Classical Heisenberg spins on the hyperoctagon lattice, with J₁, J₂ and J₃

The infinite hyperoctagon lattice has sites (1,0,−1), (0,0,0), (−1,1,0), (0,−1,1), repeated with periods (2,2,2), (2,−2,2) and (−2,2,2), with metric R² = x² + y² + z². Each site has a classical unit vector S in three dimensions, and H = Σ J Sᵢ·Sⱼ, counting each pair once, with couplings labelled by symmetry class.

class | R² | example | pairs per site
1 | 2 | (0,0,0) to (−1,1,0) | 3/2
2 | 6 | (2,1,−1) to (0,0,0) | 3
3 | 10 | (0,0,0) to (3,1,0) | 3

Bound the ground-state energy per site, E₀, for (J₁, J₂, J₃) = (5, 2, 1), (−4, 1, −3), (6, 1, 1) and (20, −9, −11).

Decimal bounds are rounded outwards (lower ones down, upper ones up). The field that saturates the spins is rounded up, and gaps come from the printed bounds.

The Luttinger–Tisza method relaxes |S| = 1 on every site to ⟨|S|²⟩ = 1 on average. The energy is then a quadratic form in Fourier modes, so E₀ ≥ min λ(k), where λ is the lowest eigenvalue of Λ = ½ Σ J e^(ik·r), summed over the separations r from one sublattice to another. Here k·r = ux + vy + wz, and the sublattices are those of (0,0,0), (0,−1,1), (1,0,−1) and (−1,1,0). The nonzero upper entries are
Λ₁₂ = (1/2)J₁ e^(i(−v+w)) + (1/2)J₂(e^(i(2u+v−w)) + e^(i(−2u+v−w))) + (1/2)J₃(e^(i(3v+w)) + e^(i(−v−3w)))
Λ₁₃ = (1/2)J₁ e^(i(u−w)) + (1/2)J₂(e^(i(−u+2v+w)) + e^(i(−u−2v+w))) + (1/2)J₃(e^(i(u+3w)) + e^(i(−3u−w)))
Λ₁₄ = (1/2)J₁ e^(i(−u+v)) + (1/2)J₂(e^(i(u−v+2w)) + e^(i(u−v−2w))) + (1/2)J₃(e^(i(3u+v)) + e^(i(−u−3v)))
Λ₂₃ = (1/2)J₁ e^(i(−u−v)) + (1/2)J₂(e^(i(u+v+2w)) + e^(i(u+v−2w))) + (1/2)J₃(e^(i(3u−v)) + e^(i(−u+3v)))
Λ₂₄ = (1/2)J₁ e^(i(u+w)) + (1/2)J₂(e^(i(−u+2v−w)) + e^(i(−u−2v−w))) + (1/2)J₃(e^(i(u−3w)) + e^(i(−3u+w)))
Λ₃₄ = (1/2)J₁ e^(i(−v−w)) + (1/2)J₂(e^(i(2u+v+w)) + e^(i(−2u+v+w))) + (1/2)J₃(e^(i(3v−w)) + e^(i(−v+3w)))

Symmetric points of the zone, with some exact eigenvalues, are:
k₁ = (0°, 0°, 0°): (−J₁ − 2J₂ − 2J₃)/2 (×3), (3J₁ + 6J₂ + 6J₃)/2
k₂ = (90°, 0°, 0°): (6J₂ − 3J₁ − 6J₃)/2, (J₁ − 2J₂ + 2J₃)/2 (×3)
k₃ = (45°, 45°, 0°): (J₁ − 2J₂ − 2J₃)/2, (2J₃ − J₁ − 2J₂)/2, and two more
k₄ = (45°, 45°, 45°)

For (5, 2, 1), in terms of each class's mean C = ⟨Sᵢ·Sⱼ⟩, the energy per site is E = (15/2)C₁ + 6C₂ + 3C₃ ≥ −33/2. A squared sum of the spins a, b, c, … of a cluster is never negative, and averaging it over the cluster's symmetry images constrains these means. Brackets give the classes of its pairs. Elaborate squares can do better than simple ones, but are listed only where they match the best bound from λ.
On the tetrahedron a (1,0,−1), b (2,1,−1), c (0,0,0), d (−1,1,0) [ab, ac, cd in class 1; ad, bc in 2; bd in 3], ⟨|a + b + c + d|²⟩ = 4 + 6C₁ + 4C₂ + 2C₃, so L₁ = 2 + 3C₁ + 2C₂ + C₃ ≥ 0.
On the equilateral triangle a (1,0,−1), b (−1,1,0), c (0,−1,1) [all pairs in class 2], ⟨|a + b + c|²⟩ = 3 + 6C₂, so L₂ = 1 + 2C₂ ≥ 0. So E + 6 = (5/2)L₁ + (1/2)L₂ + (1/2)(1 + C₃) ≥ 0.
In floating point, λ = −11/2, −9/2, −7/2, −2.5981 at the symmetric points. The least found is −5.5563, at k = (6.2°, 0°, 0°). A grid of N steps along each reciprocal period misses at most B(2π/N)²/8, where B sums bounds on Λ's second derivatives in those phases. With B = 171/16, the grids N = 8, 64, 8192 (refined only where needed, in interval arithmetic) have the least λ = −11/2, −5.5558, −5.5563, and so prove E₀ ≥ −6.33, −5.569, −5.5564, in 2 s.
Coplanar spins at azimuth k·r + φ on the site at r (one φ for each sublattice), with k = (0°, −6.2°, 0°), φ = (0°, −90°, 180°, 90°), all at polar angle 90° (as whenever none is given), have C = (−0.261334, −0.397557, −0.403653) and E ≤ −5.5563. So −5.5564 ≤ E₀ ≤ −5.5563. Relative to the size of the upper bound, the gaps were 197% (bonds), 8.0% (squares) and 0.0018% (Luttinger–Tisza, all from the grid and rounding). The lower bound used only ⟨|S|²⟩ = 1, so it holds for every mode. The uniform mode has eigenvalue 33/2, so at magnetization M, E ≥ −5.5564 + 22.0564M², and a field h ≥ 44.12, which adds −hM, saturates the spins.

For (−4, 1, −3), E = −6C₁ + 3C₂ − 9C₃ ≥ −18.
On (1,0,−1), (0,0,0), (3,1,0) [ab in 1; ac in 2; bc in 3], ⟨|a − 2b + c|²⟩ = 6 − 4C₁ + 2C₂ − 4C₃, so L₃ = 3 − 2C₁ + C₂ − 2C₃ ≥ 0. So E + 12 = 3L₃ + 3(1 − C₃) ≥ 0.
Here λ = −12, −6, −3.1231, −1.7321 at the symmetric points. The least found is −12, at k₁.
Collinear spins with k = (0°, 0°, 0°), φ = (0°, 0°, 0°, 0°) have C = (1, 1, 1) and E = −12. So E₀ = −12. The gaps were 50% (bonds) and 0 (squares).

For (6, 1, 1), E = 9C₁ + 3C₂ + 3C₃ ≥ −15. Better, E + 9 = (3/2)L₁ + (9/2)(1 + C₁) + (3/2)(1 + C₃) ≥ 0.
Here λ = −5, −9, −5.3246, −3.4641 at the symmetric points. The least found is −9, at k₂.
Collinear spins with k = (90°, 0°, 0°), φ = (0°, 180°, 90°, −90°) have C = (−1, 1, −1) and E = −9. So E₀ = −9. The gaps were 67% (bonds) and 0 (squares).

For (20, −9, −11), E = 30C₁ − 27C₂ − 33C₃ ≥ −90.
On the centred triangle a (1,0,−1), b (0,0,0), c (−1,1,0), d (0,−1,1) [ab, bc, bd in 1; ac, ad, cd in 2], L₄ = ⟨|a + 2b + c + d|²⟩ = 7 + 12C₁ + 6C₂ ≥ 0.
On the sites of L₃, L₅ = ⟨|a + b − c|²⟩ = 3 + 2C₁ − 2C₂ − 2C₃ ≥ 0.
On the tetrahedron a (1,0,−1), b (0,0,0), c (3,1,0), d (0,3,1) [ab in 1; ac in 2; bc, bd in 3; ad, cd in a further class 5, with R² = 14], L₆ = ⟨|a + 2b − c − d|²⟩ = 7 + 4C₁ − 2C₂ − 8C₃ ≥ 0. So E + 181/4 = (1/16)L₄ + (51/4)L₅ + (15/16)L₆ ≥ 0.
Here λ = −30, −24, −38, −36.3731 at the symmetric points. The least found is −38.6348, at k = (45°, 45°, 26.6°). With B = 297/4, the grids N = 8, 64, 8192 have the least λ = −38.5798, −38.6286, −38.6348, and so prove E₀ ≥ −44.4, −38.719, −38.6349, in 4 s. The eigenvector there would need |S|² = (0.37, 1.63, 1.63, 0.37) on the sublattices.
Coplanar spins with k = (54°, 54°, 54°), φ = (0°, 180°, 180°, 180°) have C = (−0.6545085, 0.2022542, 1/4) and E ≤ −33.3461. Noncoplanar spins with k = (53.5°, 126.5°, 53.5°), φ = (0°, 180°, 180°, 180°) and polar angles (119.3°, 119.3°, 104.5°, 119.3°) have C = (−0.35231, 0.33694, 0.41981) and E ≤ −33.5204. Coplanar spins, optimized in the 16-site cell with periods (0,4,0), (4,0,4), (4,0,−4) (directions not listed), have C = (−0.70118, 1/3, 0.24135) and E ≤ −37.9999. So −38.6349 ≤ E₀ ≤ −37.9999. The gaps were 137% (bonds), 19% (squares) and 1.7% (Luttinger–Tisza).